Error bounds on the quadrupole moment Θ_xx of CH₂CHCHCHCHCHCHO

C₇H₈O is the planar all-trans zigzag CH₂–CH–CH–CH–CH–CH–CH–O, numbered 1 to 8 in that order. Its chain bonds lie in the yz plane at ±30° to +y, with the even atoms towards +z, and all its angles are 120°. It has C1–C2 = 1.35, C2–C3 = 1.45, C3–C4 = 1.36, C4–C5 = 1.45, C5–C6 = 1.36, C6–C7 = 1.47, C7–O8 = 1.22 and C–H = 1.09 Å. Ĥ is the Coulomb Hamiltonian of 8 π electrons (50 more are frozen) in 8 orbitals: π₁² π₂² π₃² π₄² of Hartree–Fock (RHF) in cc-pVDZ, and the 4 virtual π combinations closest to the STO-3G space. Its rounded integrals define a finite-basis problem, not the continuum one. Energies are in mEh, with totals counted from E(RHF) = −344.563 Eh. The Fock levels are π₁ −529 (44% on O8), π₂ −477 (27% on C3), π₃ −404, π₄ −303, π₅ 129 (20% on C3), π₆ 242 (23% on C7), π₇ 342 and π₈ 404. Percentages are uncertified weights of orbitals on atoms and, below, of vectors in excitations i → a of the RHF determinant (only the largest are listed).

ψ is the lowest of 1764 ¹A′ states (in Cs), and A is the quadrupole moment Θ_xx, ½Σq(3x² − r²) over all charges q, about the centre of nuclear charge (in ea₀²). Operators are projected on these states. Atomic orbitals are the valence STO-3G functions, projected on the active orbitals and Löwdin-orthogonalized. Enclose ⟨A⟩ in ψ from the means E, a and standard deviations σ, Δ of Ĥ, A in trial states φ: configuration interaction truncated by excitation rank. A sharp floor under the second level may be used. Bounds are rounded outwards. Widths are taken from the printed bounds; other table entries, intermediate steps and diagnostics use unrounded values.

As an exception, ratios quoted in the text come from the printed numbers. Bounds on sin θ and the margin after ± are rounded up, and the worst-case cos θ down.

The one-electron matrix of A has the rounded eigenvalues −0.7, 0.2, 4.5, 5, 15.8, 16.6, 30.1, 30.3, and the nuclei and frozen electrons add −102.9. Filling the unrounded ones from either end with 4 pairs gives A₋ = −85 ≤ A ≤ A₊ = 83. Shell by shell, RHF gives −102.906 (nuclei and frozen electrons) + 2×19.561 (π₁) + 2×8.443 (π₂) + 2×13.134 (π₃) + 2×10.690 (π₄) ≈ 0.75. The determinant's Δ² = 2×7.17² (π₄ → π₆) + 2×6.69² (π₃ → π₅) + 2×2.64² (π₁ → π₅) + 2×2.56² (π₃ → π₇) + 2×2.54² (π₁ → π₆) + 2×2.53² (π₂ → π₆) + … ≈ 16.5², and its σ² = 278² is 4.6% π₃ π₄ → π₅ π₆, 4.5% π₂ π₄ → π₅ π₈ and 4.1% π₁² → π₅ π₆. The second ¹A′ level (22% π₄² → π₅²), rounded down, is β = 171. A verified Cholesky factorization of Ĥ − β plus a rank-one term proves that only ψ lies below it (this step needs the whole matrix, and is not timed below).

Write ψ = φ cos θ + χ sin θ, with χ ⊥ φ. Any admixture of levels above β adds to the spread of φ's energy, so (Temple, Eckart) tan θ ≤ σ/(β − E), which for CISD is 111.3/(171 + 93.9): at worst, sin θ = 0.388 and cos θ = 0.9216. If B ⪰ 0 has mean b in φ, Cauchy–Schwarz gives ⟨B⟩ ≥ ⟨ψ|B|φ⟩²/b ≥ (b cos θ − Δ sin θ)²/b for a positive bracket (Weinhold). Here a = 0.009 and Δ = 13.84. For B = A + 85 the bracket is 85.0×0.9216 − 13.84×0.388 = 73.0, so ⟨A⟩ ≥ −85 + 73.0²/85.0 ≈ −23. For B = 83 − A the bracket is 83.0×0.9216 − 13.84×0.388 = 71.1, so ⟨A⟩ ≤ 83 − 71.1²/83.0 ≈ 23. Without Δ, the bound a ± (A₊ − A₋) sin θ = 0.009 ± 65.1 is 2.8 times as wide.

The same steps for each trial state, with the milliseconds taken to find it, give:
φ | dimension | ms | E | σ | a | Δ | sin θ ≤ | lower | upper
RHF | 1 | <0.1 | 0.0 | 278 | 0.7 | 16.5 | 0.852 | −74 | 73
CISD | 153 | 1 | −93.9 | 111 | 0.009 | 13.8 | 0.388 | −23 | 23
CISDT | 569 | 15 | −94.6 | 110 | −0.1 | 13.8 | 0.382 | −22 | 22
CISDTQ | 1195 | 140 | −102.8 | 26.6 | −0.2 | 13.3 | 0.0969 | −3.6 | 3.2
CISDTQ5 | 1611 | 320 | −102.8 | 24.5 | −0.2 | 13.3 | 0.0891 | −3.3 | 2.9
CISDTQ56 | 1747 | 390 | −103.1 | 3.20 | −0.19 | 13.3 | 0.0117 | −0.52 | 0.14

The RHF value, 0.749, is first excluded by CISDTQ56, and that proves that correlation in this space lowers ⟨A⟩ by 0.60 to 1.27 ea₀². The sign of ⟨A⟩ is left open. The width at CISDTQ56 is 70% of 0.940, the distance from RHF's 0.749 to the uncertified true −0.191.

Diagonalization (uncertified) gives E₀ = −103.10 and ⟨A⟩ = −0.191, and locates the slack. For some of the trial states, the table compares the bound on sin θ that an exact E₀ would allow with the true value, and then shows what the error χ is made of and how much it changes ⟨A⟩:
φ | E − E₀ | Eckart's √((E − E₀)/(β − E₀)) | true sin θ | χ | unsigned cosine of χ and (A − a)φ | linear term, sin 2θ ⟨χ, Aφ⟩ | ⟨A⟩ − a
CISD | 9.2 | 0.19 | 0.092 | 72% quadruples | 0.078 | −0.20 | −0.20
CISDT | 8.5 | 0.18 | 0.085 | 84% quadruples | 0.054 | −0.13 | −0.13
CISDTQ | 0.33 | 0.035 | 0.013 | 67% 6-fold excitations | 0.036 | −0.012 | −0.012
CISDTQ5 | 0.26 | 0.031 | 0.011 | 93% 6-fold excitations | 0.019 | −0.0056 | −0.0057
CISDTQ56 | 0.0033 | 0.0035 | 0.0011 | 61% 8-fold excitations | 0.0056 | −0.00016 | −0.00016

At CISDT, the bound on sin θ is 4.5 times the truth: it allows for an error only 274 above E₀, while the root-mean-square excitation is 1290. For CISDT, (A − a)φ is 87% singles and χ mainly quadruples, and taking the two as parallel overstates the linear term 19-fold.

With CISDTQ56's sin θ ≤ 0.0117, other observables are bounded too:
observable | range | RHF | a | Δ | lower | upper
C5–C6 spin correlation, the scalar product of the π spins on the two atoms | [−0.75, 0.25] | −0.292 | −0.414 | 0.379 | −0.423 | −0.404
π population of C3, the number of electrons in its atomic orbital | [0, 2] | 0.951 | 0.972 | 0.583 | 0.958 | 0.986

Varying C2–C3, with new orbitals, CISDTQ56 gives:
C2–C3 | β − E | σ | sin θ ≤ | range | a | Δ | lower | upper
1.30 Å | 253 | 2.96 | 0.0118 | [−82, 80] | 0.13 | 13.4 | −0.19 | 0.46
1.45 Å | 274 | 3.20 | 0.0117 | [−85, 83] | −0.19 | 13.3 | −0.52 | 0.14
1.60 Å | 291 | 3.36 | 0.0116 | [−89, 86] | −0.52 | 13.2 | −0.84 | −0.20
1.70 Å | 298 | 3.42 | 0.0115 | [−92, 88] | −0.76 | 13.2 | −1.08 | −0.44